A waveguide of width 2 with three bulges

x | 0 | 2 | 6 | 7 | 9 | 10 | 11 | 17 | 23 | 25
ceiling | 2 | 3 | 3 | 2 | 3 | 2 | 2 | 3 | 3 | 2
floor | 0 | −1 | −1 | 0 | −1 | 0 | 0 | −1 | −1 | 0

Two hard walls run straight between these heights, and level beyond them. Bound the eigenvalues λₙ of −∇² below the continuum.

Bounds are rounded outwards (lower ones down, upper ones up), and all levels with the potential V are rounded down. Gaps and percentages come from the printed numbers.

The continuum's edge is π²/4 = 2.467401. A cross-section of width w costs at least V = π²/w², so the lowest level of −f″ + Vf is a lower bound. Trial states f(x) times the local transverse ground state instead see W = V + (π²(a² + ab + b²)/3 + (a − b)²/4)/w², where a and b are the floor's and ceiling's slopes. So every level of −f″ + Wf is an upper bound (Born–Huang).

x | w | a, b | Ww²
0 to 2 | 2 to 4 | −1/2, 1/2 | 13π²/12 + 1/4 = 10.94
2 to 6 | 4 | 0, 0 | π² = 9.870
6 to 7 | 4 to 2 | 1, −1 | 4π²/3 + 1 = 14.16
7 to 9 | 2 to 4 | −1/2, 1/2 | 13π²/12 + 1/4 = 10.94
9 to 10 | 4 to 2 | 1, −1 | 4π²/3 + 1 = 14.16
10 to 11 | 2 | 0, 0 | π² = 9.870
11 to 17 | 2 to 4 | −1/6, 1/6 | 109π²/108 + 1/36 = 9.989
17 to 23 | 4 | 0, 0 | π² = 9.870
23 to 25 | 4 to 2 | 1/2, −1/2 | 13π²/12 + 1/4 = 10.94

At the energy edge − κ², the solution that decays on the left starts with f′/f = κ. By Sturm, a level lies lower exactly if f has a node or ends with f′/f < −κ. In unit steps, integrate with each step's least V at κ = 1.4, and with its largest W at κ = 1.3. The integration carries unrounded values.

to x | w there | least V | f′/f | largest W | f′/f
1 | 3 | 1.097 | 0.871 | 2.736 | 1.393
2 | 4 | 0.617 | 0.530 | 1.216 | 0.800
3 | 4 | 0.617 | 0.421 | 0.617 | 0.342
4 | 4 | 0.617 | 0.374 | 0.617 | 0.126
5 | 4 | 0.617 | 0.353 | 0.617 | −0.038
6 | 4 | 0.617 | 0.342 | 0.617 | −0.217
7 | 2 | 0.617 | 0.336 | 3.540 | 1.513
8 | 3 | 1.097 | 0.648 | 2.736 | 1.406
9 | 4 | 0.617 | 0.464 | 1.216 | 0.802
10 | 2 | 0.617 | 0.393 | 3.540 | 1.621
11 | 2 | 2.467 | 1.308 | 2.467 | 1.321
12 | 7/3 | 1.813 | 1.158 | 2.497 | 1.312
13 | 8/3 | 1.388 | 0.969 | 1.835 | 1.061
14 | 3 | 1.097 | 0.807 | 1.405 | 0.841
15 | 10/3 | 0.888 | 0.667 | 1.110 | 0.649
16 | 11/3 | 0.734 | 0.542 | 0.899 | 0.472
17 | 4 | 0.617 | 0.425 | 0.743 | 0.296
18 | 4 | 0.617 | 0.376 | 0.617 | 0.096
19 | 4 | 0.617 | 0.354 | 0.617 | −0.067
20 | 4 | 0.617 | 0.342 | 0.617 | −0.255
21 | 4 | 0.617 | 0.337 | 0.617 | −0.581
22 | 4 | 0.617 | 0.334 | 0.617 | −1.946
23 | 4 | 0.617 | 0.332 | 0.617 | node
24 | 3 | 0.617 | 0.332 | 1.216 | –
25 | 2 | 1.097 | 0.647 | 2.736 | –

The first ends above −1.4 with no node, so no level is below 0.5074. The second has a node, so λ₁ ≤ 0.7775. These and finer steps give these levels, where with V only the first is a bound:

step | levels with V | with W
1 | 0.6910, 0.7362, 0.9006, 1.018, 1.203, 1.340, 1.548, 1.843, 1.951, 2.319, 2.46633 | 0.7277, 0.9124, 1.026, 1.412, 1.720, 1.833, 2.282
1/4 | 0.7016, 0.7902, 0.9367, 1.209, 1.263, 1.471, 1.630, 2.011, 2.078, 2.4250 | 0.7135, 0.8503, 0.9768, 1.330, 1.479, 1.715, 1.852, 2.144, 2.367
1/32 | 0.7051, 0.8048, 0.9484, 1.274, 1.284, 1.531, 1.657, 2.054, 2.139, 2.4550 | 0.7099, 0.8363, 0.9644, 1.309, 1.418, 1.680, 1.736, 2.104, 2.289

Cutting off a lead 1.5 widths down with a Robin wall of coefficient κ leaves a tail that costs at least its threshold minus κ². So λₙ is at least the smaller of that and the cut region's n-th level, which finite elements bound by Lehmann–Goerisch. The same functions, with tails that decay at the rate κ, give upper bounds. Binding is the edge minus the upper bound.

n | κ | lower | upper | binding/edge | gap/binding
1 | 1.325 | 0.708858 | 0.708859 | 71.3% | 5.7×10⁻⁵%
2 | 1.279 | 0.829009 | 0.829012 | 66.4% | 0.00018%
3 | 1.227 | 0.961115 | 0.961116 | 61.0% | 6.6×10⁻⁵%
4 | 1.078 | 1.30331 | 1.30332 | 47.2% | 0.00086%
5 | 1.043 | 1.37865 | 1.37867 | 44.1% | 0.0018%
6 | 0.9099 | 1.63915 | 1.63917 | 33.6% | 0.0024%
7 | 0.8815 | 1.69017 | 1.69019 | 31.5% | 0.0026%
8 | 0.6143 | 2.08989 | 2.08990 | 15.3% | 0.0026%
9 | 0.479 | 2.23787 | 2.23790 | 9.30% | 0.013%

Neumann cuts at x = 0 and 25 leave level 10 at or above 2.469, so exactly nine levels lie below the edge. Of the binding energies of the first nine, in steps of 1/32, V gives 100%, 101%, 101%, 103%, 109%, 113%, 104%, 110% and 143%, and W gives 100%, 100%, 100%, 100%, 96%, 95%, 94%, 96% and 78%. The stepped V also has one spurious level.